An organic radical with 14 nuclei, in a field

An electron spin 1/2 has H = 100 Sᶻ + Σ A S·I (model values, MHz) with 2 × ¹H (I = 1/2, A = 60), 4 × ²H (I = 1, A = −5), 6 × ²H (I = 1, A = −6) and 2 × ¹H (I = 1/2, A = −15). Bound the lowest energy E at M = Sᶻ + Σ Iᶻ = −9/2, −1/2 and 17/2.

Bounds are rounded outwards (lower ones down, upper ones up), and the pieces' minima and the coefficients in Hψ/ψ are rounded down. Gains and percentages come from the printed bounds.

A star of bonds has no sign problem, so by Perron–Frobenius each group's total spin K is maximal in the lowest state, K = (1, 4, 6, 1). Give each a piece A S·K + βSᶻ − μm, with m = Sᶻ + Kᶻ. These sum to H − μM if Σβ = 100 + 3μ, and then E ≥ μM + the sum of their minima. Their lower Breit–Rabi levels are −A/4 − μm − ½√(A²(K+½)² + 2Aβm + β²), or AK/2 ± β/2 − μm in the stretched states m = ±(K+½). With μ = 0, β = (100, 0, 0, 0) gives E ≥ −92.621 − 10.000 − 18.000 − 7.500 = −128.121 at every M.

Barta's bound is E ≥ min Hψ/ψ for any ψ > 0, with the off-diagonal elements made negative. View a group as 2K qubits with n up, and take ψ = Π zⁿ. To the diagonal energy, flip-flops add −Σ|A|z(2K − n)/2 with the electron up, and −Σ|A|n/(2z) with it down.

M = −9/2. The basis state Sᶻ = −1/2, Kᶻ = (1, 2, −6, −1) gives E ≤ −(100 + 60×1 − 5×2 + 6×6 + 15×1)/2 = −100.5. With μ = 1 the minima are:
  A = 60, β = 71, at m = 1/2: −15 − 0.5 − ½√(90² + 4260 + 71²) ≥ −81.457
  A = −5, β = 12, at m = −5/2: 1.25 + 2.5 − ½√(22.5² + 300 + 12²) ≥ −11.664
  A = −6, β = 17, at m = −7/2: 1.5 + 3.5 − ½√(39² + 714 + 17²) ≥ −20.120
  A = −15, β = 3, at m = 1/2: 3.75 − 0.5 − ½√(22.5² − 45 + 3²) ≥ −7.593
So E ≥ −81.457 − 11.664 − 20.120 − 7.593 − 4.5 = −125.334. With z = (1.96, 1.27, 1.21, 1.08), Hψ/ψ is at least:
  electron up, Σn = 7: −147.26 + 88.8n₁ + 0.675n₂ + 0.63n₃ + 0.6n₄, least at (0, 0, 5, 2): −142.91
  electron down, Σn = 8: −55.5 − 45.307n₁ + 0.531n₂ + 0.52n₃ + 0.555n₄, least at (2, 0, 6, 0): −142.994
So E ≥ −142.994 by Barta. Diagonalizing 117 states certifies [−114.207, −114.206], with ⟨Kᶻ⟩ ≈ (0.87, −0.94, −3.16, −0.86).

M = −1/2. The basis state Sᶻ = −1/2, Kᶻ = (1, 4, −4, −1) gives E ≤ −(100 + 60×1 − 5×4 + 6×4 + 15×1)/2 = −89.5. With μ = 1.7 the minima are:
  A = 60, β = 48, at m = 1/2: −15 − 0.85 − ½√(90² + 2880 + 48²) ≥ −73.479
  A = −5, β = 21, at m = −1/2: 1.25 + 0.85 − ½√(22.5² + 105 + 21²) ≥ −14.120
  A = −6, β = 30, at m = −3/2: 1.5 + 2.55 − ½√(39² + 540 + 30²) ≥ −23.158
  A = −15, β = 6.1, at m = −3/2 (stretched): −7.5 − 3.05 + 2.55 ≥ −8.000
So E ≥ −73.479 − 14.120 − 23.158 − 8.000 − 0.85 = −119.607. With z = (1.7, 1.7, 1.5, 1.2), Hψ/ψ is at least:
  electron up, Σn = 11: −152.5 + 81n₁ + 1.75n₂ + 1.5n₃ + 1.5n₄, least at (0, 0, 11, 0): −136
  electron down, Σn = 12: −55.5 − 47.648n₁ + 1.029n₂ + n₃ + 1.25n₄, least at (2, 0, 10, 0): −140.796
So E ≥ −140.796 by Barta. Diagonalizing 161 states certifies [−106.435, −106.434], with ⟨Kᶻ⟩ ≈ (0.82, 0.73, −0.92, −0.75).

M = 17/2. The basis state Sᶻ = −1/2, Kᶻ = (1, 4, 5, −1) gives E ≤ −(100 + 60×1 − 5×4 − 6×5 + 15×1)/2 = −62.5. With μ = 3.6 the minima are:
  A = 60, β = 28, at m = 1/2: −15 − 1.8 − ½√(90² + 1680 + 28²) ≥ −68.191
  A = −5, β = 27, at m = 7/2: 1.25 − 12.6 − ½√(22.5² − 945 + 27²) ≥ −19.869
  A = −6, β = 43.8, at m = 7/2: 1.5 − 12.6 − ½√(39² − 1839.6 + 43.8²) ≥ −31.099
  A = −15, β = 12, at m = 1/2: 3.75 − 1.8 − ½√(22.5² − 180 + 12²) ≥ −8.893
So E ≥ −68.191 − 19.869 − 31.099 − 8.893 + 30.6 = −97.452. With z = (1.4, 4.7, 4.1, 1.4), Hψ/ψ is at least:
  electron up, Σn = 20: −291.1 + 72n₁ + 9.25n₂ + 9.3n₃ + 3n₄, least at (0, 8, 10, 2): −118.1
  electron down, Σn = 21: −55.5 − 51.429n₁ + 1.968n₂ + 2.268n₃ + 2.142n₄, least at (2, 8, 9, 2): −117.918
So E ≥ −118.1 by Barta. Diagonalizing 45 states certifies [−83.24, −83.23], with ⟨Kᶻ⟩ ≈ (0.72, 3.56, 4.87, −0.35).

Each bound's distance from the upper end of E's enclosure, relative to that end's gain below the basis state. The last two bounds optimize a log ψ that is quadratic in the n's:
M | gain | pieces | Barta | quadratic, lower | quadratic, upper
−9/2 | 13.706 | 81% | 210% | −116.89 (20%) | −114.134 (0.53%)
−1/2 | 16.934 | 78% | 203% | −109.36 (17%) | −106.335 (0.58%)
17/2 | 20.73 | 69% | 168% | −85.49 (11%) | −83.09 (0.68%)